Raising a lower bound a few operators at a time: two C–N π bonds and one unpaired electron of the radical cation of methyl isocyanide

C₂H₃N⁺, the radical cation of methyl isocyanide (SMILES C[N+]#[C-], with its heavy atoms numbered from the left). Its heavy atoms lie in the xy plane. Bond lengths in Å: N–C3 1.15. We keep 5 electrons in 5 localized ROHF/cc-pVDZ orbitals of the doublet, and freeze the other 16. Filled in the mean field: 1 = π(N–C3), 2 = πz(N–C3). Half filled: 3 = sp(C3). Empty: 4 = π*(N–C3), 5 = πz*(N–C3).

Let a_p and b_p remove an up and a down electron from orbital p, and E_pq = a_p†a_q + b_p†b_q. Then H = Σ h_pq E_pq + ½ Σ (pq|rs) (E_pq E_rs − δ_qr E_ps) is defined by these rounded integrals, with h_pq = h_qp and (pq|rs) = (qp|rs) = (rs|pq). Any others are set to zero. That can drop small repulsion integrals, apart from their mean field, which we add to h. With that and the rounding, this H is only a model of the active space. Energies are in millihartree.
h11 = −2830, h22 = −2831, h33 = −2600, h44 = −2384, h55 = −2381, h13 = −9, h14 = −66, h25 = −69, h34 = −4
(11|11) = 566, (11|22) = 518, (11|33) = 415, (11|44) = 530, (11|55) = 494, (22|22) = 565, (22|33) = 418, (22|44) = 493, (22|55) = 532, (33|33) = 706, (33|44) = 498, (33|55) = 495, (44|44) = 549, (44|55) = 505, (55|55) = 548
(12|12) = 24, (13|13) = 21, (14|14) = 151, (15|15) = 16, (23|23) = 21, (24|24) = 15, (25|25) = 152, (34|34) = 58, (35|35) = 57, (45|45) = 22
(11|13) = 5, (11|14) = 65, (11|25) = 56, (11|34) = 6, (22|13) = 6, (22|14) = 53, (22|25) = 62, (22|34) = 2, (33|13) = −9, (33|14) = −114, (33|25) = −116, (33|34) = −12, (44|13) = 2, (44|14) = 3, (44|25) = 6, (55|14) = 9, (55|25) = 7
(12|15) = 5, (12|24) = 4, (12|35) = 2, (12|45) = 19, (13|14) = 10, (13|25) = 8, (13|34) = −29, (14|25) = 121, (14|34) = 2, (15|23) = 2, (15|24) = 15, (15|35) = −4, (23|35) = −30, (25|34) = 6

E₀ is the lowest energy of this finite-basis H for 5 electrons with total spin 1/2. ⟨H⟩ is linear in the moments γ_pq = ⟨E_pq⟩ and Γ(pq|rs) = ⟨E_pq E_rs⟩ − δ_qr γ_ps, the spin-free one- and two-electron reduced density matrices (RDMs). As H is real, we can take the state to be real, with γ_pq = γ_qp and Γ(pq|rs) = Γ(rs|pq) = Γ(qp|sr). Minimizing ⟨H⟩ over all values of the moments that meet a chosen set of necessary conditions is a semidefinite program, and gives a lower bound (the variational 2-RDM method, or bootstrap).

Our operators are the excitations E_pq, the triplet excitations M_pq = √6 b_p†a_q, the singlet pairs S_pq = b_q a_p + b_p a_q, the triplet pairs T_pq = √6 a_q a_p, the hole pairs S† and T†, and c_p = √2 a_p and c†. The square roots only clear fractions. Averaging a state over all directions of its spin leaves γ and Γ unchanged, so we always do so, for trial states too. Then γ and Γ determine the averages of our operators' products. Normal ordering gives
⟨E_pq†E_rs⟩ = δ_pr γ_qs + Γ(qp|rs)
⟨M_pq†M_rs⟩ = 3δ_pr γ_qs − Γ(qp|rs) − 2Γ(qs|rp)
⟨S_pq†S_rs⟩ = Γ(pr|qs) + Γ(ps|qr)
⟨T_pq†T_rs⟩ = Γ(pr|qs) − Γ(ps|qr)

The N-representability conditions that we impose are:
- Sum rules, two for the number of electrons and one for the total spin: Σ γ_pp = 5, Σ_r Γ(pq|rr) = 4γ_pq and Σ Γ(pq|qp) = −4.
- Box bounds: 0 ≤ γ_pp ≤ 2, 0 ≤ Γ(pp|qq) ≤ 4, and any other γ is within ±1 and Γ within ±2.
- ⟨A†A⟩ ≥ 0 for each single operator A above.
- The square O†O has ⟨O†O⟩ ≥ 0 for every real combination O of the operators in a chosen basis, so that their moment matrix ⟨A†B⟩ is positive semidefinite. It has a block for each type of operator, and the constant 1 counts as type E. Complete blocks give the P (S, T), Q (S†, T†) and G (E, M) conditions.

This H is small enough to diagonalize, so we do that first. To make a trial state, we take the main kets of the exact lowest state, and optimize and round their amplitudes. This trial state, which we don't normalize, gives an upper bound. In its kets, pq creates the singlet pair a_p†b_q† + a_q†b_p†, pp creates a_p†b_p†, and a lone p creates a_p†.
ψ = 100|11 22 3⟩ − 14|22 44 3⟩ − 13|11 55 3⟩ + 9|11 23 5⟩ + 7|13 22 4⟩ − 6|14 25 3⟩ + 4|11 25 3⟩ + 4|44 55 3⟩ + 3|12 45 3⟩ + |35 44 2⟩
Its energy is U ≈ −9223.702, and its correlation energy, counted from its first ket, is 81. The orbitals hold 1.93, 1.93, 1.00, 0.07 and 0.07 electrons. By the gap we mean U minus the lower bound, and by a gain or loss a rise or fall of the lower bound. We also solve with complete blocks beforehand, and use that bound and E₀ to judge our progress and decide when to stop.

We start from 31 operators, and add 8 by a quick search that, after each solve, takes the candidate with the highest estimated gain per operator. That gives this basis:
Complete blocks: c, c†
Block E: 1, E11, E13, E14, E22, E25, E31, E33, E34, E44, E52, E55
Block M: M11, M22, M33, M44, M55
Block S: S11, S22, S33, S44, S55
Block S†: S11†, S14†, S22†, S25†, S33†, S44†, S55†
The bound is then −9714.

At each step we look for single operators or small groups that would rule out the current minimizer, and shortlist them, mainly by cheap estimates that use ψ. We try each candidate by solving again, and keep the one that raises the bound most per operator. Those that we show or work through are picked afterwards: the winner, and a sample that favours large gains and violations. Choices are made before rounding, and ties or very near ties are broken arbitrarily. Gains, losses and computed bounds follow from the rounded gaps, so a very small gain or loss shows as zero. Moments, matrix entries, weights and other diagnostics are each rounded from unrounded values, so they can disagree in the last digits, or show as zero when small. Numbers are computed in floating point unless they are called proved. Proved bounds are rounded outwards, and the windows between them come from the printed numbers, as do percentages. By the minimizer we mean the optimal moments, taken near their analytic centre if they aren't unique.

In tables, O combines the new operators, and perhaps some already in the basis, so that its square has a negative average at the minimizer.

Steps 1 to 4, showing only what we keep:
step | gap | add | O | ⟨O†O⟩ | in ψ | gain
1 | 490 | M25 | M11 − M25 | −7.8 | 0.22 | 128
2 | 362 | E41 | E34 + 0.7 E41 | −1.7 | 1.0 | 90
3 | 272.0 | M14 | M14 − M22 | −8.0 | 0.24 | 86.8
4 | 185.2 | M41 | M25 − 0.6 M41 | −2.9 | 2.0 | 57.5

The dual solution is a certificate: it writes ⟨H⟩ as the bound plus nonnegative terms, such as weighted squares. A term's slack is its value in ψ, so the slacks add up to the gap and show where the bound, or ψ, falls short. In a tight certificate, an operator's square can therefore have a large weight only if the operator nearly annihilates ψ. A certificate's split into squares isn't unique, so squares that we quote in different places can come from different splits.

Step 5. The gap is 127.7. We try 22 candidates, and show 9.
Slack in each block or other part of the certificate, leaving out any that rounds to zero: box bounds 80, single operators 5, E 16, M 22, S 2, S† 3.
Terms with most slack, taking at most one from each block: the square of M25 + 0.3 M33 − 0.28 M55 − 0.28 M22 + … with weight 54 has 18; 8.0(2 + Γ(12|45)) has 16.
The off-diagonal moments that lower the minimizer's energy most, relative to ψ, are Γ(12|45) = −2 (0.00 in ψ; coefficient 38 in ⟨H⟩, counting every term with this moment), Γ(25|25) = −0.40 (−0.25 in ψ; coefficient 152 in ⟨H⟩), Γ(23|35) = 0.44 (0.14 in ψ; coefficient −60 in ⟨H⟩) and Γ(15|35) = 2 (0.00 in ψ; coefficient −8 in ⟨H⟩).
add | O | ⟨O†O⟩ | in ψ | gain
E15, E23 | E15 + E23 | −3.9 | 0.05 | 7.8
M12, M15, M53 | M53 − 0.8 M12 + 0.8 M15 | −16 | 3.0 | 25.8
M13 | M13 + M55 | −8.0 | 0.20 | 24.3
M21, M35, M51 | M35 − 0.8 M21 + 0.5 M51 | −14 | 1.6 | 24.7
M31 | M55 + 0.7 M31 | −4.3 | 1.5 | 23.6
M52 | M25 + 0.2 M33 − 0.2 M52 − 0.1 M41 | −0.13 | 0.12 | 8.5
S13 | S55 − 0.9 S13 | −6.1 | 0.86 | 14.9
S13† | S13† + S25† | −7.9 | 0.09 | 30.1
T14, T25 | T14 + T25 | −8.0 | 0.05 | 16.0
We keep S13†, which puts a singlet pair into π(N–C3) and sp(C3). Since S13† puts an electron into the nearly full π(N–C3), it nearly annihilates ψ, and its square averages to only 0.049 there. The new certificate has S13† in the square of S13† − 0.48 S33† + 0.16 S25† − 0.16 S55† + …, with weight 13, and its cross terms with S13† supply all of the coefficient −8 of Γ(15|35) in ⟨H⟩.

Step 6. The gap is 97.6. We try 22 candidates, and show 9.
(a) The minimizer has Γ(15|53) = 2 (0.00 in ψ; coefficient −8 in ⟨H⟩), γ33 = 1.03, γ55 = 0.13, Γ(11|33) = 2.00, Γ(13|31) = −0.99, Γ(13|55) = 0.09 and Γ(55|55) = 0.13. For O = M13 + M55,
⟨O†O⟩ = [3γ33 − 2Γ(11|33) − Γ(13|31)] + [3γ55 − 3Γ(55|55)] − 2[Γ(13|55) + 2Γ(15|53)] = 0.08 + 0.00 − 8.18 = −8.10, against 0.20 in ψ.
Adding M13 would constrain Γ(15|53) and Γ(12|53), whose box-bound terms have slack 16 + 8 = 24. It gains 24.4.
(b) The minimizer has Γ(15|35) = 0.29 (0.00 in ψ; coefficient −8 in ⟨H⟩), Γ(12|32) = −0.06, Γ(22|22) = 1.83 and Γ(25|25) = −0.40. For O = S55 − 0.5 S13 + 0.2 S22,
⟨O†O⟩ = 2Γ(55|55) + 0.25[Γ(11|33) + Γ(13|31)] + 0.08Γ(22|22) − 2Γ(15|35) + 0.8Γ(25|25) − 0.4Γ(12|32) = 0.26 + 0.25 + 0.15 − 0.58 − 0.32 + 0.02 = −0.22, against 0.26 in ψ.
Adding S13 gains 1.7.
Gains from other candidates: E15 and E35 → 15.9; M31 → 23.6; S15† and S23† → 7.6; S34† → 0.5; T14 and T25 → 15.9; T15 and T35 → 12.7; T14† and T25† → 15.7.
We keep M13, which moves an electron from sp(C3) to π(N–C3) and flips its spin. Since M13 puts an electron into the nearly full π(N–C3), it nearly annihilates ψ, and its square averages to only 0.094 there. The new certificate has M13 in the square of M44 + 0.46 M55 + 0.36 M13 − 0.23 M25 + …, with weight 12, and its cross terms with M13 supply all of the coefficient −8 of Γ(15|53) in ⟨H⟩.

Step 7. The gap is 73.2. We try 22 candidates, and show 9.
(a) The minimizer has Γ(15|23) = −2 (0.00 in ψ; coefficient 4 in ⟨H⟩), γ11 = 1.90, γ55 = 0.13, Γ(11|33) = 1.99, Γ(13|25) = −0.01, Γ(13|31) = −1.00, Γ(22|55) = 0.00 and Γ(25|52) = 0.00. For O = M25 − 0.8 M31,
⟨O†O⟩ = [3γ55 − 2Γ(22|55) − Γ(25|52)] + 0.64[3γ11 − 2Γ(11|33) − Γ(13|31)] + 1.6[Γ(13|25) + 2Γ(15|23)] = 0.39 + 1.74 − 6.42 = −4.29, against 2.0 in ψ.
Adding M31 gains 8.0.
(b) The minimizer has Γ(12|45) = −2 (0.00 in ψ; coefficient 38 in ⟨H⟩), Γ(15|42) = 1.99 (0.00 in ψ; coefficient 30 in ⟨H⟩), Γ(11|44) = 0.01 and Γ(14|41) = 0.01. For O = T14 + T25,
⟨O†O⟩ = [Γ(11|44) − Γ(14|41)] + [Γ(22|55) − Γ(25|52)] + 2[Γ(12|45) − Γ(15|42)] = 0.00 + 0.00 − 7.98 = −7.98, against 0.05 in ψ.
Adding T14 and T25 gains 16.0.
(c) The minimizer has γ22 = 1.85 and γ33 = 1.02. For O = M13 − 0.5 M52,
⟨O†O⟩ = [3γ33 − 2Γ(11|33) − Γ(13|31)] + 0.25[3γ22 − 2Γ(22|55) − Γ(25|52)] + [Γ(13|25) + 2Γ(15|23)] = 0.08 + 1.39 − 4.01 = −2.54, against 1.5 in ψ.
Adding M52 gains 15.8.
Gains from other candidates: E15 and E24 → 15.8; E15, E24 and E32 → 23.0; E43 → 2.1; S12† and S35† → 7.9; T12 and T35 → 3.2; T14† and T25† → 15.9.
We keep M52, which moves an electron from πz(N–C3) to πz*(N–C3) and flips its spin. To see why M25 and M52 go together, note that M25|11 55 3⟩ = −M52|11 22 3⟩. These kets have amplitudes −13 and 100 in ψ, so they cancel in M25 − 0.13 M52. Its square averages to 0.032 in ψ, against 0.13 for M25 alone. The new certificate has M52 in the square of M25 + 0.39 M14 + 0.32 M33 − 0.15 M52 + …, with weight 49, and its cross terms with M52 supply 45 of the coefficient 152 of Γ(25|25) in ⟨H⟩.

Step 8. The gap is 57.4. We try 22 candidates, and show 6.
Slack by part: box bounds 17, single operators 6, E 13, M 16, S 1, S† 4.
Terms with most slack: 8.0(2 + Γ(12|45)) has 16; the square of M25 + 0.29 M33 + 0.23 M14 − 0.23 M22 + … with weight 61 has 9; the square of E34 − 0.37 E31 − 0.22 E14 − 0.2 E25 + … with weight 59 has 6.
The minimizer has Γ(12|45) = −2 (0.00 in ψ; coefficient 38 in ⟨H⟩), γ22 = 1.87, γ44 = 0.11, Γ(12|21) = −1.75 and Γ(45|54) = −0.03. For O = E12 + E54,
⟨O†O⟩ = [γ22 + Γ(12|21)] + [γ44 + Γ(45|54)] + 2Γ(12|45) = 0.12 + 0.08 − 4.00 = −3.80, against 0.14 in ψ.
Adding E12 and E54 gains 15.2, though neither helps alone.
Other candidates:
add | O | ⟨O†O⟩ | in ψ | gain
E15, E24 | E15 − E24 | −3.9 | 0.01 | 15.8
M15, M24 | M15 − M24 | −4.0 | 0.11 | 15.8
S12†, S45† | S12† + 0.3 S45† | −0.14 | 0.061 | 3.6
T14, T25 | T14 + T25 | −8.0 | 0.05 | 16.0
T14†, T25† | T14† + T25† | −7.9 | 0.05 | 15.8
We keep T14 and T25.

If a square averages to −v at the minimizer, forcing it up to zero should raise the bound by about kv²/2, where k is its stiffness. A new operator often gains more than that, since it allows other squares too. One extra solve gives the stiffness of every square: 1/k = gᵀ(∇²Φ)⁻¹g, where g is the gradient of that average with respect to the independent moments, and Φ = −μ Σ log det is the interior-point solver's barrier, summed over the blocks and scalar inequalities, at the central path's point with μ = gap/200. These estimates can be a poor guide, so we leave them out at steps where box bounds account for much of the gap, and out of a step's table, or its set of worked examples, if that has an estimate far above the gap.

Step 9. The gap is 41.4. We try 22 candidates, and show 9.
Terms with most slack: the square of M25 + 0.29 M33 + 0.23 M14 − 0.22 M22 + … with weight 61 has 9; the square of E34 − 0.37 E31 − 0.22 E14 − 0.2 E25 + … with weight 59 has 6; the square of S13† − 0.73 S33† − 0.67 S11† − 0.31 S22† + … with weight 9.4 has 2.4.
Off the diagonal, the energy is lowered most by Γ(14|25) = −0.39 (−0.29 in ψ; coefficient 242 in ⟨H⟩), Γ(23|35) = 0.42 (0.14 in ψ; coefficient −60 in ⟨H⟩), Γ(13|34) = 0.36 (0.14 in ψ; coefficient −58 in ⟨H⟩) and Γ(12|54) = −0.21 (−0.07 in ψ; coefficient 38 in ⟨H⟩).
The minimizer has Γ(15|35) = 0.26 (0.00 in ψ; coefficient −8 in ⟨H⟩), Γ(45|45) = 0.105 (0.00 in ψ; coefficient 22 in ⟨H⟩), Γ(11|33) = 1.98, Γ(13|31) = −1.01, Γ(14|34) = 0.01, Γ(44|44) = 0.10 and Γ(55|55) = 0.12. For O = S55 − 0.6 S44 − 0.5 S13,
⟨O†O⟩ = 2Γ(55|55) + 0.72Γ(44|44) + 0.25[Γ(11|33) + Γ(13|31)] − 2.4Γ(45|45) − 2Γ(15|35) + 1.2Γ(14|34) = 0.24 + 0.07 + 0.24 − 0.25 − 0.52 + 0.01 = −0.21, against 0.34 in ψ.
Adding S13 would give the enlarged matrix the lowest eigenvalue −0.17, whose eigenvector's square has stiffness 59, which suggests a gain of 0.9. It gains 1.3.
Other candidates:
add | lowest eigenvector of the enlarged matrix | eigenvalue −v | eigenvector's square in ψ | k | kv²/2 | gain
E32, E35 | 0.9 E35 − 0.4 E32 | −0.17 | 0.070 | 440 | 6.4 | 6.2
E43 | 0.9 E13 − 0.3 E43 − 0.1 E25 − 0.1 E55 + … | −0.11 | 0.054 | 180 | 1.1 | 1.8
M24, M42 | M24 − 0.1 M42 | −0.12 | 0.18 | 46 | 0.3 | 0.3
M24, M51 | M24 − 0.2 M51 | −0.14 | 0.035 | 150 | 1.5 | 1.3
M31 | 0.9 M25 + 0.2 M33 − 0.2 M31 − 0.09 M52 + … | −0.11 | 0.20 | 41 | 0.2 | 0.7
M34 | 0.6 M44 + 0.5 M14 + 0.4 M34 + 0.3 M13 + … | −0.043 | 0.10 | 0.38 | <0.1 | 0.1
S25 | 0.7 S25 − 0.6 S44 − 0.3 S33 − 0.1 S11 + … | −0.034 | 0.053 | 19 | <0.1 | 0.6
S34† | 0.9 S13† − 0.3 S34† − 0.1 S55† − 0.1 S11† + … | −0.12 | 0.13 | 3.1 | <0.1 | 0.7
We keep E32 and E35. Note that E35|11 23 5⟩ = E32|11 22 3⟩ and E35|11 25 3⟩ = E32|11 22 3⟩. In ψ, |11 23 5⟩, |11 25 3⟩ and |11 22 3⟩ have amplitudes 9, 4 and 100, so they cancel in E35 − 0.13 E32. Its square averages to 0.023 in ψ, against 0.045 for E35 alone. The new certificate has E32 in the square of E35 − 0.34 E32, with weight 60, and its cross terms with E32 supply −40 of the coefficient −60 of Γ(23|35) in ⟨H⟩.

Step 10. The gap is 35.2. We try 23 candidates, and show 8.
The minimizer has Γ(13|44) = 0.029 (0.000 in ψ; coefficient 4 in ⟨H⟩), Γ(11|44) = 0.012 (0.032 in ψ), Γ(14|41) = 0.012, Γ(14|43) = 0.000, Γ(33|44) = 0.043 and Γ(34|43) = −0.005. For O = T14 − 0.5 T34,
⟨O†O⟩ = [Γ(11|44) − Γ(14|41)] + 0.25[Γ(33|44) − Γ(34|43)] − [Γ(13|44) − Γ(14|43)] = 0.0000 + 0.0120 − 0.0290 = −0.0170, against 0.045 in ψ.
Adding T34 would give eigenvalue −0.014 and stiffness 480, so we expect less than 0.1. It gains 0.2.
Other candidates:
add | eigenvector | −v | in ψ | k | kv²/2 | gain
E12 | 0.9 E35 + 0.3 E12 − 0.3 E32 | −0.019 | 0.051 | 870 | 0.2 | 0.5
E15 | 0.8 E15 − 0.5 E35 + 0.4 E32 | −0.11 | 0.11 | 45 | 0.3 | 0.5
E43 | 0.9 E13 − 0.3 E43 − 0.2 E25 − 0.2 E34 + … | −0.073 | 0.047 | 190 | 0.5 | 1.0
S13 | 0.9 S55 − 0.4 S13 + 0.2 S33 − 0.1 S44 + … | −0.17 | 0.17 | 60 | 0.9 | 1.3
S14 | 0.7 S14 + 0.7 S55 + 0.2 S33 − 0.1 S44 + … | −0.13 | 0.032 | 18 | 0.2 | 0.3
S12†, S45† | S12† + 0.2 S45† | −0.13 | 0.034 | 570 | 4.8 | 3.4
T15, T24 | 0.7 T15 + 0.7 T24 | −0.076 | 0.032 | 340 | 1.0 | 1.6
We keep S12† and S45†. Note that S12†|14 25 3⟩ = S45†|11 22 3⟩ and S12†|12 45 3⟩ = −2 S45†|11 22 3⟩. In ψ, |14 25 3⟩, |12 45 3⟩ and |11 22 3⟩ have amplitudes −6, 3 and 100, so they cancel in S12† + 0.12 S45†. Its square averages to 0.0015 in ψ, against 0.030 for S12† alone. The new certificate has S45† in the square of S12† + 0.21 S45†, with weight 33, and its cross terms with S45† supply 14 of the coefficient 30 of Γ(15|24) in ⟨H⟩.

Step 11. The gap is 31.8. We try 26 candidates, and show 6.
Slack by part: single operators 0.8, E 13.5, M 11.5, S 1.4, S† 4.5, T 0.1.
The minimizer has Γ(15|23) = −0.37 (0.00 in ψ; coefficient 4 in ⟨H⟩). For A = M25, B = M31, C = M33 and D = M52,
⟨A†A⟩ = 3γ55 − 2Γ(22|55) − Γ(25|52) = 0.22
⟨A†B⟩ = −Γ(13|25) − 2Γ(15|23) = 0.74, ⟨B†B⟩ = 3γ11 − 2Γ(11|33) − Γ(13|31) = 2.71
⟨A†C⟩ = −2Γ(23|35) − Γ(25|33) = −0.57, ⟨B†C⟩ = 3γ13 − 3Γ(13|33) = 0.02, ⟨C†C⟩ = 3γ33 − 3Γ(33|33) = 2.91
⟨A†D⟩ = −3Γ(25|25) = 0.84, ⟨B†D⟩ = −2Γ(12|53) − Γ(13|52) = 0.11, ⟨C†D⟩ = −2Γ(23|35) − Γ(25|33) = −0.57, ⟨D†D⟩ = 3γ22 − 2Γ(22|55) − Γ(25|52) = 5.63
So O = A − 0.3B + 0.2C − 0.1D has ⟨O†O⟩ = −0.18, against 0.31 in ψ.
Adding M31 would give eigenvalue −0.18 and stiffness 32, so we expect 0.5. It gains 1.1.
Other candidates:
add | eigenvector | −v | in ψ | k | kv²/2 | gain
E15 | 0.8 E15 + 0.4 E32 − 0.4 E35 | −0.15 | 0.12 | 44 | 0.5 | 0.5
S13 | 0.9 S55 − 0.3 S13 + 0.3 S33 + 0.1 S22 + … | −0.14 | 0.15 | 67 | 0.7 | 1.0
S34 | 0.7 S44 − 0.6 S34 − 0.3 S55 + 0.2 S33 + … | −0.028 | 0.037 | 0.18 | <0.1 | 0.0
T15, T24 | 0.7 T15 + 0.7 T24 | −0.075 | 0.032 | 430 | 1.2 | 2.0
T34 | 0.9 T14 − 0.4 T34 + 0.09 T25 | −0.013 | 0.035 | 6.7 | <0.1 | 0.0
We keep M31, which moves an electron from π(N–C3) to sp(C3) and flips its spin.

Step 12. The gap is 30.7. We try 25 candidates, and show 7.
Terms with most slack: the square of E34 − 0.29 E31 + 0.17 E55 − 0.41 + … with weight 62 has 5; the square of M55 − 0.87 M44 + 0.42 M22 − 0.26 M14 + … with weight 26 has 5.
Off the diagonal, the energy is lowered most by Γ(14|25) = −0.37 (−0.29 in ψ; coefficient 242 in ⟨H⟩), Γ(13|34) = 0.29 (0.14 in ψ; coefficient −58 in ⟨H⟩), Γ(23|35) = 0.28 (0.14 in ψ; coefficient −60 in ⟨H⟩) and Γ(14|33) = −0.026 (−0.053 in ψ; coefficient −228 in ⟨H⟩).
add | eigenvector | −v | in ψ | k | kv²/2 | gain
E12 | 0.9 E35 − 0.3 E32 + 0.2 E12 | −0.0043 | 0.048 | 4900 | <0.1 | 0.2
E12, E45 | 0.8 E45 + 0.6 E12 + 0.2 E35 − 0.09 E32 | −0.070 | 0.0086 | 0.69 | <0.1 | 5.9
E23, E53 | E23 − 0.3 E53 − 0.07 E35 + … | −0.073 | 0.035 | 630 | 1.7 | 1.3
M15, M51, M53 | M15 + 0.2 M53 − 0.1 M51 | −0.11 | 0.29 | 53 | 0.3 | 0.4
S13 | 0.9 S55 − 0.4 S13 + 0.2 S33 + 0.1 S22 + … | −0.19 | 0.17 | 61 | 1.1 | 1.5
T15, T24 | 0.7 T15 + 0.7 T24 | −0.076 | 0.032 | 440 | 1.3 | 2.4
T34 | 0.9 T14 − 0.5 T34 + 0.2 T25 | −0.013 | 0.037 | 1.5 | <0.1 | 0.1
We keep E12 and E45. The new certificate has E12 in the square of E45 + 0.77 E12 + 0.08 E35 + …, with weight 92.

Step 13. The gap is 24.79. We try 27 candidates, and show 9.
(a) The minimizer has Γ(15|35) = 0.283 (0.00 in ψ; coefficient −8 in ⟨H⟩), γ33 = 1.03, γ55 = 0.090, Γ(11|55) = 0.141, Γ(15|51) = −0.09, Γ(33|55) = 0.05 and Γ(35|53) = −0.02. For O = M15 + 0.3 M53,
⟨O†O⟩ = [3γ55 − 2Γ(11|55) − Γ(15|51)] + 0.09[3γ33 − 2Γ(33|55) − Γ(35|53)] − 1.8Γ(15|35) = 0.078 + 0.271 − 0.509 = −0.160, against 0.31 in ψ.
Adding M15 and M53 would give eigenvalue −0.15 and stiffness 47, so we expect 0.53. They gain 0.70, though neither helps alone.
(b) The minimizer has Γ(11|33) = 1.96, Γ(13|31) = −0.96 and Γ(55|55) = 0.07. For O = S55 − 0.5 S13,
⟨O†O⟩ = 2Γ(55|55) + 0.25[Γ(11|33) + Γ(13|31)] − 2Γ(15|35) = 0.140 + 0.250 − 0.566 = −0.176, against 0.31 in ψ.
Adding S13 would give eigenvalue −0.23 and stiffness 47, so we expect 1.2. It gains 1.65.
(c) The minimizer has Γ(44|44) = 0.068 (0.039 in ψ) and Γ(13|44) = 0.025 (0.000 in ψ; coefficient 4 in ⟨H⟩). For A = M44, B = M13, C = M22 and D = M43,
⟨A†A⟩ = 3γ44 − 3Γ(44|44) = 0.048
⟨A†B⟩ = −Γ(13|44) − 2Γ(14|43) = −0.0505, ⟨B†B⟩ = 3γ33 − 2Γ(11|33) − Γ(13|31) = 0.123
⟨A†C⟩ = −Γ(22|44) − 2Γ(24|42) = 0.043, ⟨B†C⟩ = −2Γ(12|23) − Γ(13|22) = 0.008, ⟨C†C⟩ = 3γ22 − 3Γ(22|22) = 0.116
⟨A†D⟩ = 3γ34 − 3Γ(34|44) = −0.116, ⟨B†D⟩ = −Γ(13|34) − 2Γ(14|33) = −0.217, ⟨C†D⟩ = −Γ(22|34) − 2Γ(23|42) = 0.08, ⟨D†D⟩ = 3γ33 − 2Γ(33|44) − Γ(34|43) = 3.00
So O = A + 0.6B − 0.4C + 0.1D has ⟨O†O⟩ = −0.014, against 0.16 in ψ.
Adding M43 would give eigenvalue −0.016 and stiffness 4.2, so we expect less than 0.01. It gains 0.12.
Gains from other candidates: E15 and E53 → 1.55; E43 → 0.48; M34 → 0.34; S34 → 0.00; S34† → 0.27; T12† and T45† → 1.82.
We keep S13, which takes a singlet pair from π(N–C3) and sp(C3). The new certificate has S13 in the square of S55 + 0.53 S33 + 0.15 S22 − 0.1 S13 + …, with weight 21, and its cross terms with S13 supply all of the coefficient −8 of Γ(15|35) in ⟨H⟩.

Step 14. The gap is 23.14. We try 26 candidates, and show 9.
add | eigenvector | −v | in ψ | k | kv²/2 | gain
E15 | 0.7 E15 + 0.7 E35 − 0.2 E32 − 0.03 E45 + … | −0.022 | 0.023 | 180 | 0.04 | 0.08
E43 | 0.8 E13 − 0.5 E25 − 0.2 E43 − 0.2 E55 + … | −0.062 | 0.044 | 250 | 0.48 | 0.70
M15, M42, M51 | M15 − 0.1 M42 − 0.08 M51 | −0.055 | 0.041 | 170 | 0.26 | 0.24
M34 | 0.6 M34 − 0.6 M22 + 0.5 M44 + 0.2 M14 + … | −0.064 | 0.087 | 0.036 | <0.01 | 0.19
S23, S35 | S35 − 0.3 S23 | −0.029 | 0.033 | 950 | 0.40 | 0.27
S34 | 0.7 S34 + 0.6 S55 − 0.3 S44 − 0.2 S13 + … | −0.036 | 0.056 | 0.020 | <0.01 | 0.02
S23† | 0.8 S12† + 0.6 S23† + 0.1 S45† | −0.065 | 0.024 | 1.9 | <0.01 | 0.03
S34† | 0.8 S13† + 0.4 S33† − 0.3 S34† − 0.3 S11† + … | −0.051 | 0.050 | 2.2 | <0.01 | 0.17
T12†, T45† | T12† + 0.09 T45† | −0.044 | 0.012 | 2300 | 2.2 | 1.83
We keep T12† and T45†. Note that T12†|14 25 3⟩ = T45†|11 22 3⟩. These kets have amplitudes −6 and 100 in ψ, so they cancel in T12† + 0.06 T45†. Its square averages to 0.0083 in ψ, against 0.029 for T12† alone. The new certificate has T45† in the square of T12† + 0.07 T45†, with weight 53.

With 19 operators added, the bound is −9245.01 and the gap is 21.31. We stop here to keep the program small.

To judge what completing one block would gain, we can add up kv²/2 over the negative eigenvectors that it would have at the last minimizer:
block | lowest eigenvalue | Σ kv²/2 | gain
E | −0.10 | 0.42 | 5.20
M | −0.16 | <0.01 | 0.80
S | −0.085 | <0.01 | 0.80
S† | −0.13 | 0.01 | 0.67
T | −0.030 | 0.05 | 0.21
T† | −0.054 | 0.01 | 0.22
Completing every block, which gives all of P, Q and G, would leave a gap of 14.36. Adding the T1 and T2 conditions as well, ⟨O†O + OO†⟩ ≥ 0 for every cubic O, would leave 4.43.

Every eigenstate is also stationary, with ⟨[H, E_pq]⟩ = 0, which is linear in the same moments.
This is what the most violated of these conditions would have gained at step 1, where the gap was 490 and our choice gained 128:
condition | value at the minimizer | gain
⟨[H, E13]⟩ = 0 | −636 | 24
⟨[H, E14]⟩ = 0 | −51 | 0
⟨[H, E25]⟩ = 0 | −79 | 0
⟨[H, E34]⟩ = 0 | 418 | 0
Imposing them for all p and q gains 40 at that step, 0.02 with the final basis, and 0.00 with complete blocks.

The sum-of-squares certificate for the conditions that we chose, rounded to rational numbers and verified in exact arithmetic, proves E₀ ≥ −9245.02. These are some of its main squares:
weight | operator | slack
208 | E14 + 0.66 E25 + 0.59 E22 − 2.27 + … | 2.5
103 | E25 + 0.41 E11 + 0.29 E22 − 1.37 + … | 0.8
101 | E45 + 0.82 E12 | 0.5
52 | E22 + 0.95 E55 + 0.16 E34 − 1.69 + … | 0.1
36 | M25 + 0.86 M14 + 0.28 M33 − 0.16 M22 + … | 2.7
22 | S44 + 0.58 S33 + 0.23 S55 + 0.15 S11 + … | 0.7
The sum E22 + E55 counts the electrons in πz(N–C3) and πz*(N–C3) together, and that number fluctuates much less than its parts: its variance is 0 in ψ, against 0.10 for E22 alone.

With the trial state, we have proved −9245.02 ≤ E₀ ≤ −9223.70, a window of 21.32, or 26% of ψ's correlation energy. Our earlier diagonalization gave E₀ ≈ −9225.78, so the lower bound is off by 19.24 and the upper by 2.08.